Confining the equilibrium size of ¹Eu in two electrons on four charges 3/4 (square)

Two electrons move in the continuum around fixed point charges: X(1), X(2), X(3) and X(4) go round a square of side R. In atomic units Ĥ = h₁ + h₂ + 1/r₁₂ + C/R, with h = −∇²/2 − (3/4)/r_X(1) − (3/4)/r_X(2) − (3/4)/r_X(3) − (3/4)/r_X(4). Here C/R is the centres' exact repulsion, so C is 4·(9/16)/1 + 2·(9/16)/1.414 ≈ 3.05. The point group is D4h, with X(1) at (0.71, 0, 0)R, X(2) at (0, 0.71, 0)R, X(3) at (−0.71, 0, 0)R and X(4) at (0, −0.71, 0)R. E(R) is the lowest level in ¹Eu (transforming like x). Where is its minimum, with the shape held fixed?

Bounds are rounded outwards (lower ones down, upper ones up), C is rounded down in the bound for small R, and each chord's constant term comes from its rounded slope. Gaps and percentages come from the printed numbers, and the gaps are rounded up.

At each size, h is replaced by certified lower bounds on its levels, and 1/r₁₂ by the smaller (Q r₁₂ Q)⁻¹ on a set Q of orbital pairs. That is Bazley's lower bound on E, and it also gives a ρ below the next level. A normalized ψ of K correlated Gaussians gives the upper bound λ, with residual r = (Ĥ − λ)ψ. For a shift c that makes Ĥ + c positive, (Ĥ − E)(Ĥ − ρ)/(Ĥ + c) ≥ 0. This weighted form of Temple's inequality puts E within the gap μ(ρ + c)/(ρ − λ) of λ, for a certified μ ≥ ⟨r|(Ĥ + c)⁻¹|r⟩, rounded up far enough to cover the rounding of λ. An uncertified scan with a small basis locates the well and guides the choice of sizes. At R = 4.55, where ρ = −0.375 and c = 1.981:

K | λ | weighted gap
8 | −0.5702 | 0.00924·1.606/0.1952 ≤ 0.0761
16 | −0.5738 | 0.00257·1.606/0.1988 ≤ 0.0208
32 | −0.57481 | 0.000481·1.606/0.19981 ≤ 0.00387
64 | −0.574994 | 5.77×10⁻⁵·1.606/0.199994 ≤ 0.000464
128 | −0.5750143 | 6.76×10⁻⁶·1.606/0.2000143 ≤ 0.0000543
256 | −0.57501654 | 8.50×10⁻⁷·1.606/0.20001654 ≤ 0.00000683

The well's lowest upper bound is U = −0.57501654, at R = 4.55. Other sizes, each with its own c, can do with fewer Gaussians where they lie well above that:

R | Bazley | ρ | K | λ | weighted gap | best lower bound L | seconds
1 | 0.2605 | 0.552 | 8 | 0.289 | 0.0190·4.007/0.263 ≤ 0.290 | 0.2605 | 16
2.3 | −0.5114 | −0.239 | 32 | −0.49814 | 0.000502·1.987/0.25914 ≤ 0.00385 | −0.50199 | 17
3.4 | −0.5747 | −0.337 | 64 | −0.567192 | 7.03×10⁻⁵·1.658/0.230192 ≤ 0.000507 | −0.567699 | 20
3.93 | −0.5787 | −0.354 | 128 | −0.5735191 | 7.13×10⁻⁶·1.622/0.2195191 ≤ 0.0000527 | −0.5735718 | 45
4.2 | −0.5791 | −0.363 | 256 | −0.57463403 | 9.70×10⁻⁷·1.602/0.21163403 ≤ 0.00000735 | −0.57464138 | 140
4.35 | −0.5791 | −0.368 | 256 | −0.57490957 | 9.54×10⁻⁷·1.602/0.20690957 ≤ 0.00000739 | −0.57491696 | 140
4.43 | −0.5790 | −0.372 | 256 | −0.57498316 | 9.09×10⁻⁷·1.611/0.20298316 ≤ 0.00000722 | −0.57499038 | 140
4.47 | −0.5789 | −0.373 | 256 | −0.57500381 | 8.53×10⁻⁷·1.616/0.20200381 ≤ 0.00000683 | −0.57501064 | 120
4.55 | −0.5786 | −0.375 | 256 | −0.57501654 | 8.50×10⁻⁷·1.606/0.20001654 ≤ 0.00000683 | −0.57502337 | 140
4.61 | −0.5786 | −0.377 | 256 | −0.57500378 | 9.47×10⁻⁷·1.613/0.19800378 ≤ 0.00000772 | −0.57501150 | 140
4.645 | −0.5785 | −0.378 | 256 | −0.57498850 | 8.73×10⁻⁷·1.617/0.19698850 ≤ 0.00000717 | −0.57499567 | 120
4.71 | −0.5781 | −0.380 | 256 | −0.57494622 | 7.91×10⁻⁷·1.624/0.19494622 ≤ 0.00000659 | −0.57495281 | 130
4.82 | −0.5782 | −0.383 | 256 | −0.57483865 | 8.19×10⁻⁷·1.616/0.19183865 ≤ 0.00000690 | −0.57484555 | 120
5 | −0.5777 | −0.387 | 256 | −0.57458533 | 8.36×10⁻⁷·1.614/0.18758533 ≤ 0.00000720 | −0.57459253 | 110
5.3 | −0.5768 | −0.393 | 128 | −0.5740174 | 5.85×10⁻⁶·1.643/0.1810174 ≤ 0.0000531 | −0.5740705 | 41
5.8 | −0.5760 | −0.399 | 128 | −0.5728754 | 5.38×10⁻⁶·1.666/0.1738754 ≤ 0.0000516 | −0.5729270 | 39
6.6 | −0.5738 | −0.403 | 64 | −0.570940 | 3.62×10⁻⁵·1.706/0.167940 ≤ 0.000368 | −0.571308 | 23
7.8 | −0.5704 | −0.405 | 64 | −0.568441 | 2.13×10⁻⁵·1.775/0.163441 ≤ 0.000232 | −0.568673 | 23
9.5 | −0.5685 | −0.408 | 64 | −0.566117 | 1.54×10⁻⁵·1.842/0.158117 ≤ 0.000180 | −0.566297 | 21
12 | −0.5654 | −0.404 | 16 | −0.56435 | 0.000432·1.913/0.16035 ≤ 0.00516 | −0.5654 | 14
15 | −0.5652 | −0.395 | 32 | −0.563807 | 2.71×10⁻⁵·1.972/0.168807 ≤ 0.000317 | −0.564124 | 12
19 | −0.5644 | −0.384 | 16 | −0.56327 | 0.000338·2.276/0.17927 ≤ 0.00430 | −0.5644 | 9.9

Scaling lengths by R turns R²Ĥ into a kinetic energy plus R times a fixed potential, so R²E is concave and lies above its chords. Between sizes a and b, R²(E − U) is therefore at least its own chord less |U|(R − a)(b − R). Give each size with L > U the reach w = R√((L − U)/|U|), rounded down. By Cauchy–Schwarz, E stays above U between two sizes whose reaches add up to more than the step between them:

R | L − U | w | w + next w, against the step
1 | 0.83551654 | 1.2 | 2.019 > 1.3
2.3 | 0.07302654 | 0.819 | 1.202 > 1.1
3.4 | 0.00731754 | 0.383 | 0.579 > 0.53
3.93 | 0.00144474 | 0.196 | 0.303 > 0.27
4.2 | 0.00037516 | 0.107 | 0.1642 > 0.15
4.35 | 0.00009958 | 0.0572 | 0.087 > 0.08
4.43 | 0.00002616 | 0.0298 | 0.0441 > 0.04
4.47 | 0.00000590 | 0.0143 | —
4.55 | −0.00000683 | no reach | —
4.61 | 0.00000504 | 0.0136 | 0.0415 > 0.035
4.645 | 0.00002087 | 0.0279 | 0.0774 > 0.065
4.71 | 0.00006373 | 0.0495 | 0.1326 > 0.11
4.82 | 0.00017099 | 0.0831 | 0.2181 > 0.18
5 | 0.00042401 | 0.135 | 0.349 > 0.3
5.3 | 0.00094604 | 0.214 | 0.563 > 0.5
5.8 | 0.00208954 | 0.349 | 0.879 > 0.8
6.6 | 0.00370854 | 0.53 | 1.349 > 1.2
7.8 | 0.00634354 | 0.819 | 1.979 > 1.7
9.5 | 0.00871954 | 1.16 | 2.71 > 2.5
12 | 0.00961654 | 1.55 | 3.61 > 3
15 | 0.01089254 | 2.06 | 4.64 > 4
19 | 0.01061654 | 2.58 | —

For small R, uniting the centres and dropping the electrons' repulsion (1s², charge 3) gives E ≥ −9 + 3.0454/R, which is at least 1.15 up to R = 0.3. Its reach there is 0.519, and 1.719 > 0.7 joins it to R = 1. Over R ≤ 19, then, E is lowest between R = 4.47 and 4.61 (±1.5%), which proves a local minimum. The chords there, rounded down to R²E ≥ 11.70957936 − 5.18989026R and 12.04227281 − 5.26300970R, keep E above −0.5750626 and −0.5750425, so that minimum is in [−0.5750626, −0.57501654]. Reaching R = 15 from there costs at least 0.01089254. The minimum is between 0.01251654 and 0.0125626 below separated centres with one 1s electron on a charge 3/4 and one 1s electron on another charge 3/4 (−9/32 − 9/32 = −0.5625), a depth known to ±0.18%. Other ways of breaking up, or of changing shape, may lie lower. Bazley's bounds alone first exceed U at R = 3.4 and 6.6, going outwards.